Proving Temple's hypothesis for ¹A₁′, ³E′ and ¹E′ in LiH₃⁴⁺ (centred triangle, R = 0.8 bohr)

Two electrons move in the continuum around fixed nuclei: H(1), H(2) and H(3) form an equilateral triangle, at a distance R from Li at its centre, where R = 0.8. In atomic units Ĥ = h₁ + h₂ + 1/r₁₂, with h = −∇²/2 − 3/r_Li − 1/r_H(1) − 1/r_H(2) − 1/r_H(3). Energies omit the nuclear repulsion, 3·3/0.8 + 3·1/1.386 ≈ 13.415. The point group is D3h, with Li at (0, 0, 0), H(1) at (0.80, 0, 0), H(2) at (−0.40, 0.69, 0) and H(3) at (−0.40, −0.69, 0). In each of the sectors ¹A₁′ (totally symmetric), ³E′ (transforming like x) and ¹E′, the levels are E₀ ≤ E₁ ≤ …, with each multiplet counted once. How much repulsion must a bound on E₁ keep for Temple's inequality to bound E₀?

Bounds are rounded outwards (lower ones and ρ down, upper ones up). Gaps and widths come from the printed numbers, and the gaps are rounded up.

For a normalized ψ of K symmetrized correlated Gaussians, λ = ⟨Ĥ⟩ is an upper bound and r = (Ĥ − λ)ψ is the residual. If λ < ρ ≤ E₁, then (Ĥ − E₀)(Ĥ − ρ) ≥ 0, which gives Temple's E₀ ≥ λ − ‖r‖²/(ρ − λ). Even with half its kinetic energy, h is certified to stay above −13.2. So with T the electrons' kinetic energy and any s > 0, Ĥ + c ≥ (T + s)/2 for c = 26.4 + s/2. Dividing the product by Ĥ + c discounts the residual's short wavelengths, and gives the weighted bound E₀ ≥ λ − μ(ρ + c)/(ρ − λ) for a certified μ ≥ 2⟨r|(T + s)⁻¹|r⟩. Both norms are rounded up far enough to cover the rounding of λ.

The states of h below −0.88 are counted by the eigenvalues above 1 of its Birman–Schwinger kernel. Expanding that in 2024 Sturmians, with a bound on the rest, shows that eigenvalue number 31 is at most 0.92, so there are only 30: 7×a₁′ + 6×e′ + 4×a₂″ + 3×e″ + a₂′. Gaussian orbitals |i⟩ approximate those, and 3×e′ + 2×a₂″ + 3×a₁′ + e″ more, marked °, allow for correlation. Bounds on their residuals prove h ≥ Σ eᵢ|i⟩⟨i| − 0.88(1 − P), where P projects on all 43. These are the main ones used below, with their radius about the centre of charge, their mean inverse distance from each kind of centre (which shows where they sit) and their e:

orbital | √⟨r²⟩ | ⟨1/r_Li⟩ | ⟨1/r_H(1)⟩ | e
1a₁′ | 0.543 | 3.09 | 1.25 | −8.194
1e′ | 1.10 | 1.16 | 1.13 | −3.995
2a₁′ | 1.47 | 1.23 | 0.83 | −3.236
2e′ | 1.8 | 0.67 | 0.70 | −2.078
3a₁′ | 2.0 | 0.63 | 0.61 | −1.920
3e′ | 2.5 | 0.57 | 0.53 | −1.806
4a₁′ | 2.9 | 0.58 | 0.45 | −1.606
4e′ | 3.7 | 0.37 | 0.38 | −1.150
7a₁′ | 5.0 | 0.34 | 0.28 | −0.954
7e′° | 2.2 | 1.02 | 0.89 | −0.343
8a₁′° | 2.7 | 0.78 | 1.04 | −0.310
8e′° | 2.3 | 0.98 | 1.08 | −0.211
10a₁′° | 0.90 | 4.41 | 1.18 | 3.040

Without repulsion a configuration has its bare energy, the sum of its e. A state with an electron outside P is only known to lie above −8.194 − 0.88 = −9.074, a ceiling on every bound from these orbitals. Bazley's projection restores part of the repulsion: by Cauchy–Schwarz, 1/r₁₂ is at least the operator that is (Q r₁₂ Q)⁻¹ on a set Q of configurations and 0 elsewhere, so that replacement lowers every level. A bound is set either by an eigenvalue of the matrix inside Q or by something left outside. Q starts from the lowest two configurations. Each later step adds the lowest one outside if that holds the bound down, and otherwise the one that gains most at that step. The first few give a certificate: with their bare energies D on a diagonal and a rounded matrix M ≥ Q r₁₂ Q, completing squares in D + M⁻¹ − x leaves as many negative ones as there are eigenvalues below x. That is done with the exact M⁻¹ and shown rounded, without terms under 0.0005, and rounding M and x can leave it a little below the table's row for the same configurations. The conclusions use each table's last row, and not these short certificates. Each table also shows how far below λ the two bounds on E₀ fall with that ρ, rounded up.

¹A₁′ has 10·11/2 (a₁′⊗a₁′) + 9·10/2 (e′⊗e′) + 6·7/2 (a₂″⊗a₂″) + 4·5/2 (e″⊗e″) + 1·2/2 (a₂′⊗a₂′) = 132 configurations. With K = 128 (76 s), λ = −14.5661999, ‖r‖² = 0.428, s = 5, c = 28.9 and μ = 3.63×10⁻⁶.

added to Q | its bare energy | ρ set by | ρ | ρ − λ | Temple gap | weighted gap
nothing |  | 1a₁′ 2a₁′ | −11.430 | 3.1361999 | 0.137 | 0.0000203
(1a₁′)² | −8.194 − 8.194 = −16.388 | 1a₁′ 2a₁′ | −11.430 | 3.1361999 | 0.137 | 0.0000203
1a₁′ 2a₁′ | −8.194 − 3.236 = −11.430 | Q's matrix | −10.670 | 3.8961999 | 0.110 | 0.0000170
1a₁′ 4a₁′ | −8.194 − 1.606 = −9.800 | Q's matrix | −10.641 | 3.9251999 | 0.110 | 0.0000169
1a₁′ 10a₁′° | −8.194 + 3.040 = −5.154 | Q's matrix | −10.620 | 3.9461999 | 0.109 | 0.0000169
1a₁′ 8a₁′° | −8.194 − 0.310 = −8.504 | Q's matrix | −10.607 | 3.9591999 | 0.109 | 0.0000168
1a₁′ 7a₁′ | −8.194 − 0.954 = −9.148 | Q's matrix | −10.586 | 3.9801999 | 0.108 | 0.0000168
all 132 |  | Q's matrix | −10.504 | 4.0621999 | 0.106 | 0.0000165

Dropping the repulsion already gives ρ > λ. For the first three, with x = −10.642:

rows of M | rows of M⁻¹, to four decimals | diagonal of D + M⁻¹ − x
0.692  −0.230  −0.080 | 1.5461  0.2747  0.0840 | −4.1999
−0.230  1.419  −0.407 | 0.2747  0.7842  0.1217 | −0.0038
−0.080  −0.407  2.802 | 0.0840  0.1217  0.3770 | 1.2190

The quadratic form is about −4.200(v₁ − 0.065v₂ − 0.020v₃)² + 1.221(v₃ + 0.104v₂)² + 0.0009v₂². Outside Q nothing is below 1a₁′ 3a₁′ at −10.114, so E₁ ≥ −10.642, against the table's −10.641.

³E′ has 10·9 (a₁′⊗e′) + 9·8/2 (e′⊗e′) + 9·1 (e′⊗a₂′) + 6·4 (a₂″⊗e″) + 4·3/2 (e″⊗e″) = 165 configurations. With K = 128 (76 s), λ = −11.258146, ‖r‖² = 0.478, s = 5, c = 28.9 and μ = 1.93×10⁻⁵.

added to Q | its bare energy | ρ set by | ρ | ρ − λ | Temple gap | weighted gap
nothing |  | 1a₁′ 2e′ | −10.272 | 0.986146 | 0.485 | 0.000365
1a₁′ 1e′ | −8.194 − 3.995 = −12.189 | 1a₁′ 2e′ | −10.272 | 0.986146 | 0.485 | 0.000365
1a₁′ 2e′ | −8.194 − 2.078 = −10.272 | 1a₁′ 3e′ | −10.000 | 1.258146 | 0.380 | 0.000290
1a₁′ 3e′ | −8.194 − 1.806 = −10.000 | Q's matrix | −9.713 | 1.545146 | 0.310 | 0.000240
1a₁′ 4e′ | −8.194 − 1.150 = −9.344 | Q's matrix | −9.700 | 1.558146 | 0.307 | 0.000238
1a₁′ 7e′° | −8.194 − 0.343 = −8.537 | Q's matrix | −9.688 | 1.570146 | 0.305 | 0.000237
1a₁′ 8e′° | −8.194 − 0.211 = −8.405 | Q's matrix | −9.684 | 1.574146 | 0.304 | 0.000236
all 165 |  | Q's matrix | −9.672 | 1.586146 | 0.302 | 0.000234

Dropping the repulsion already gives ρ > λ. For the first three, with x = −9.714:

rows of M | rows of M⁻¹, to four decimals | diagonal of D + M⁻¹ − x
1.216  −0.030  −0.268 | 0.8433  0.0103  0.0937 | −1.6317
−0.030  1.787  0.073 | 0.0103  0.5604  −0.0159 | 0.0024
−0.268  0.073  2.403 | 0.0937  −0.0159  0.4271 | 0.1411

The quadratic form is about −1.632(v₁ − 0.006v₂ − 0.057v₃)² + 0.146(v₃ − 0.104v₂)² + 0.0009v₂². Outside Q nothing is below 1a₁′ 4e′ at −9.344, so E₁ ≥ −9.714, against the table's −9.713.

¹E′ has 10·9 (a₁′⊗e′) + 9·10/2 (e′⊗e′) + 9·1 (e′⊗a₂′) + 6·4 (a₂″⊗e″) + 4·5/2 (e″⊗e″) = 178 configurations. With K = 128 (75 s), λ = −11.049466, ‖r‖² = 0.571, s = 5, c = 28.9 and μ = 3.26×10⁻⁵.

added to Q | its bare energy | ρ set by | ρ | ρ − λ | Temple gap | weighted gap
nothing |  | 1a₁′ 2e′ | −10.272 | 0.777466 | 0.735 | 0.000782
1a₁′ 1e′ | −8.194 − 3.995 = −12.189 | 1a₁′ 2e′ | −10.272 | 0.777466 | 0.735 | 0.000782
1a₁′ 2e′ | −8.194 − 2.078 = −10.272 | 1a₁′ 3e′ | −10.000 | 1.049466 | 0.545 | 0.000588
1a₁′ 3e′ | −8.194 − 1.806 = −10.000 | Q's matrix | −9.711 | 1.338466 | 0.427 | 0.000468
1a₁′ 4e′ | −8.194 − 1.150 = −9.344 | Q's matrix | −9.698 | 1.351466 | 0.423 | 0.000464
1a₁′ 7e′° | −8.194 − 0.343 = −8.537 | Q's matrix | −9.685 | 1.364466 | 0.419 | 0.000460
(1e′)² | −3.995 − 3.995 = −7.990 | Q's matrix | −9.679 | 1.370466 | 0.417 | 0.000458
all 178 |  | Q's matrix | −9.666 | 1.383466 | 0.413 | 0.000454

Dropping the repulsion already gives ρ > λ. For the first three, with x = −9.712:

rows of M | rows of M⁻¹, to four decimals | diagonal of D + M⁻¹ − x
1.050  −0.027  −0.321 | 0.9934  0.0094  0.1334 | −1.4836
−0.027  1.781  0.075 | 0.0094  0.5623  −0.0164 | 0.0023
−0.321  0.075  2.385 | 0.1334  −0.0164  0.4378 | 0.1498

The quadratic form is about −1.484(v₁ − 0.006v₂ − 0.090v₃)² + 0.162(v₃ − 0.096v₂)² + 0.0009v₂². Outside Q nothing is below 1a₁′ 4e′ at −9.344, so E₁ ≥ −9.712, against the table's −9.711.

Below, E₀ is enclosed by λ and the smallest gap. Separate Ritz calculations bound E₁ from above. The width of E₀'s enclosure is given relative to the ionization energy (the ion's ground energy, from a separate trial function, less this level's upper bound: −8.193 + 14.566 = 6.373 for ¹A₁′, −8.193 + 11.258 = 3.065 for ³E′, −8.193 + 11.049 = 2.856 for ¹E′).

sector | leading configurations of E₀ → E₁ (uncertified) | E₀ | width | E₁ | E₁ − E₀
¹A₁′ | (1a₁′)² (98%) → 1a₁′ 2a₁′ (92%) | [−14.5662164, −14.5661999] | 0.00026% | [−10.504, −10.459] | [4.062, 4.108]
³E′ | 1a₁′ 1e′ (98%) → 1a₁′ 2e′ (94%) | [−11.258380, −11.258146] | 0.0076% | [−9.672, −9.654] | [1.586, 1.605]
¹E′ | 1a₁′ 1e′ (96%) → 1a₁′ 2e′ (94%) | [−11.049920, −11.049466] | 0.016% | [−9.666, −9.644] | [1.383, 1.406]

The second Ritz value of ψ's Gaussians, −10.417 in ¹A₁′, −9.501 in ³E′ and −9.456 in ¹E′, is above E₁ and would be a false ρ. The lowest triplet is ³E′, as the same methods give ³A₂″ ≥ −10.732, ³A₁′ ≥ −10.678, ³E″ ≥ −9.546 and at least −9.074 in every other sector.